From D towards DQG, one inequality at a time: the azidyl radical (N₃) with N1–N2–N3 at 105°, (5e, 4o)

The model geometry is linear, with these bond lengths in Å: N1–N2, N2–N3 1.17. From there the angle N1–N2–N3 is set to 105°. H is the Coulomb Hamiltonian of 5 electrons in the 4 natural orbitals of a ²A₂ CASSCF/def2-SVP solution, with 8 inner orbitals (5 a₁, 3 b₂) kept full. This finite model is defined by its integrals in double precision, and its lower bounds say nothing about the continuum.

Orbitals (C2v labels; main atomic weights):
1 (b₂): nonbonding; N1/N3 2s 70%, N1/N3 2p 30%
2 (b₁): π(N–N); N2 2p 58%, N1/N3 2p 41%
3 (a₂): nonbonding π; N1/N3 2p 99%
4 (b₁): π*(N–N); N1/N3 2p 59%, N2 2p 41%

The determinant Φ with occupations |2210⟩ and unpaired spins up lies at −162.8182 hartree. E is H's lowest doublet eigenvalue, in millihartree (mEh) from there, and −E will be called the correlation energy. Starting from the D lower bound, how much does each short violated inequality of type Q or G buy?

Energy bounds are rounded outwards (lower ones down, upper ones up). The gaps and percentages that follow come from the printed numbers, and are rounded up where marked ≤.

⟨H⟩ is linear in the one- and two-electron density matrices (the moments), so its minimum under conditions that every state obeys is a lower bound, here certified in interval arithmetic. The minimizing moments are called the optimum. With annihilators a, occupations n = a†a and their total N, ⟨B†B⟩ ≥ 0 for any linear combination B of monomials aa (D), a†a† (Q) or a†a (G). With S_z = S = 1/2, the sum rules are ⟨X(N↑ − 3)⟩ = ⟨X(N↓ − 2)⟩ = ⟨XS₊⟩ = 0 for X = 1 or a†a.

Full CI (5 ²A₂ functions) gives a state Ψ with the leading weights |2210⟩ 0.938, |2111⟩ 0.044, |2012⟩ 0.016, |0212⟩ 0.00056 and occupations 1.999, 1.923, 1.000, 0.079. Ψ proves E ≤ −47.4884 and is numerically exact, so a lower bound's gap to that is its own slack. D gives E ≥ −917.1, a gap of 1831% of the correlation energy, and DQG gives E ≥ −47.4885 (≤ 0.00022%, in 0.04 s). Each step below finds a few monomials that expose a violation in the last optimum, imposes the condition on all their combinations (a small block of its matrix), and minimizes again. Progress is given as a share of the way from D to DQG. Moments are uncertified, and those of the D optimum include the occupations 2.500, 2.267, 0.000, 0.233.

Step 1. The optimum violates G on orbitals 1 [nonbonding] and 2 [π(N–N)]. For B = a†₁↑a₂↓, B†B = (1−n₁↑)n₂↓ = n₂↓ − n₁↑n₂↓ has the mean 0.001 in Ψ, but −1.783 in that optimum. Then E ≥ −666.3, up by 250.8, and 29% of the way.

Step 2. The optimum violates G on orbitals 1 [nonbonding] and 2 [π(N–N)]. For B = a†₂↑a₁↓, B†B = n₁↓(1−n₂↑) = n₁↓ − n₁↓n₂↑ has the mean 0.024 in Ψ, but −0.854 in that optimum. Then E ≥ −585.0, up by 81.3, and 38% of the way.

Step 3. The optimum violates G on orbitals 2 [π(N–N)] and 3 [nonbonding π]. Take B₁ = a†₃↓a₂↓ and B₂ = a†₂↑a₃↑.
rounded mean of | Ψ | after step 2
B₁†B₁ = n₂↓(1−n₃↓) = n₂↓ − n₂↓n₃↓ | 0.946 | 0.394
B₂†B₂ = (1−n₂↑)n₃↑ = n₃↑ − n₂↑n₃↑ | 0.024 | −0.372
B₁†B₂ = a†₂↓a₃↓a†₂↑a₃↑ = a†₂↑a†₂↓a₃↓a₃↑ | 0.000 | −1.194
The last column's −0.372 for B₂ is already impossible, and the cross term makes it worse. For B = B₁ + B₂, ⟨B†B⟩ = 0.394 − 0.372 − 2×1.194 = −2.366, against 0.970 in Ψ. Then E ≥ −458.1, up by 126.9, and 53% of the way.

Step 4. The optimum violates G on orbitals 1 [nonbonding] and 2 [π(N–N)]. For B = a†₂↑a₁↑, B†B = n₁↑(1−n₂↑) = n₁↑ − n₁↑n₂↑ has the mean 0.024 in Ψ, but −0.923 in that optimum. Then E ≥ −387.0, up by 71.1, and 61% of the way.

Step 5. The optimum violates G on orbitals 1 [nonbonding], 2 [π(N–N)] and 4 [π*(N–N)]. Take B₁ = a†₁↑a₄↑ and B₂ = a†₁↑a₂↑.
rounded mean of | Ψ | after step 4
B₁†B₁ = (1−n₁↑)n₄↑ = n₄↑ − n₁↑n₄↑ | 0.001 | 0.062
B₂†B₂ = (1−n₁↑)n₂↑ = n₂↑ − n₁↑n₂↑ | 0.001 | −0.197
B₁†B₂ = (1 − n₁↑)a†₄↑a₂↑ | 0.000 | −0.594
The last column's −0.197 for B₂ is already impossible, and the cross term makes it worse. For B = B₁ + B₂, ⟨B†B⟩ = 0.062 − 0.197 − 2×0.594 = −1.323, against 0.002 in Ψ. Then E ≥ −316.9, up by 70.1, and 69% of the way.

Step 6. The optimum violates G on orbitals 1 [nonbonding], 2 [π(N–N)] and 4 [π*(N–N)]. Take B₁ = a†₄↑a₁↓ and B₂ = a†₂↑a₁↓.
rounded mean of | Ψ | after step 5
B₁†B₁ = n₁↓(1−n₄↑) = n₁↓ − n₁↓n₄↑ | 0.946 | 0.035
B₂†B₂ = n₁↓(1−n₂↑) = n₁↓ − n₁↓n₂↑ | 0.024 | 0.000
B₁†B₂ = −n₁↓a†₂↑a₄↑ | 0.094 | −0.587
In the last column B₂ has a mean square of about zero, which by Cauchy–Schwarz leaves no room for such a cross term. For B = B₁ + B₂, ⟨B†B⟩ = 0.035 + 0.000 − 2×0.587 = −1.139, against 1.158 in Ψ. Then E ≥ −294.8, up by 22.1, and 72% of the way.

Step 7. The optimum violates G on orbital 3 [nonbonding π]. For B = a†₃↑a₃↓, B†B = (1−n₃↑)n₃↓ = n₃↓ − n₃↑n₃↓ has the mean 0.030 in Ψ, but −0.432 in that optimum. Then E ≥ −253.4, up by 41.4, and 76% of the way.

Step 8. The optimum violates G on orbitals 1 [nonbonding] and 2 [π(N–N)]. Take B₁ = a†₂↑a₁↓ and B₂ = a†₁↑a₂↓.
rounded mean of | Ψ | after step 7
B₁†B₁ = n₁↓(1−n₂↑) = n₁↓ − n₁↓n₂↑ | 0.024 | 0.034
B₂†B₂ = (1−n₁↑)n₂↓ = n₂↓ − n₁↑n₂↓ | 0.001 | 0.000
B₁†B₂ = a†₁↓a₂↑a†₁↑a₂↓ = −a†₁↑a†₁↓a₂↓a₂↑ | −0.003 | 0.506
In the last column B₂ has a mean square of about zero, which by Cauchy–Schwarz leaves no room for such a cross term. For B = B₁ − B₂, ⟨B†B⟩ = 0.034 + 0.000 − 2×0.506 = −0.978, against 0.031 in Ψ. Then E ≥ −249.7, up by 3.7, and 77% of the way.

Step 9. The optimum violates G on orbitals 1 [nonbonding], 2 [π(N–N)] and 4 [π*(N–N)]. Take B₁ = a†₁↑a₂↓ and B₂ = a†₁↑a₄↓.
rounded mean of | Ψ | after step 8
B₁†B₁ = (1−n₁↑)n₂↓ = n₂↓ − n₁↑n₂↓ | 0.001 | 0.000
B₂†B₂ = (1−n₁↑)n₄↓ = n₄↓ − n₁↑n₄↓ | 0.001 | −0.075
B₁†B₂ = (1 − n₁↑)a†₂↓a₄↓ | 0.000 | −0.310
The last column's −0.075 for B₂ is already impossible, and the cross term makes it worse. For B = B₁ + B₂, ⟨B†B⟩ = 0.000 − 0.075 − 2×0.310 = −0.695, against 0.002 in Ψ. Then E ≥ −229.8, up by 19.9, and 79% of the way.

Step 10. The optimum violates Q on orbitals 1 [nonbonding], 2 [π(N–N)] and 4 [π*(N–N)]. Take B₁ = a†₁↓a†₄↑ and B₂ = a†₁↓a†₂↑.
rounded mean of | Ψ | after step 9
B₁†B₁ = (1−n₁↓)(1−n₄↑) = 1 − n₁↓ − n₄↑ + n₁↓n₄↑ | 0.000 | 0.103
B₂†B₂ = (1−n₁↓)(1−n₂↑) = 1 − n₁↓ − n₂↑ + n₁↓n₂↑ | 0.000 | −0.076
B₁†B₂ = −(1 − n₁↓)a†₂↑a₄↑ | 0.000 | 0.365
The last column's −0.076 for B₂ is already impossible, and the cross term makes it worse. For B = B₁ − B₂, ⟨B†B⟩ = 0.103 − 0.076 − 2×0.365 = −0.703, against 0.000 in Ψ. Then E ≥ −202.8, up by 27.0, and 82% of the way.

Some later steps, taken in the same way:
step | type | the block's lowest eigenvalue | E ≥ | of the way | gap over −E
15 | Q | −0.19 | −99.4 | 94% | 109%
20 | G | −0.069 | −76.3 | 97% | 61%
30 | Q | −0.012 | −55.5 | 99.1% | 17%
40 | G | −0.0026 | −48.0 | 99.9% | 1.1%

At step 10, withdrawing the block of step 1, 2, 3, 4, 5, 6, 7, 8, 9 or 10 would cost under 0.1, under 0.1, 13.4, under 0.1, 70.9, 1.0, 31.8, 0.3, 34.0 or 27.0 mEh. After step 40, the whole matrices still have an eigenvalue of −0.0014 in Q and −0.0016 in G.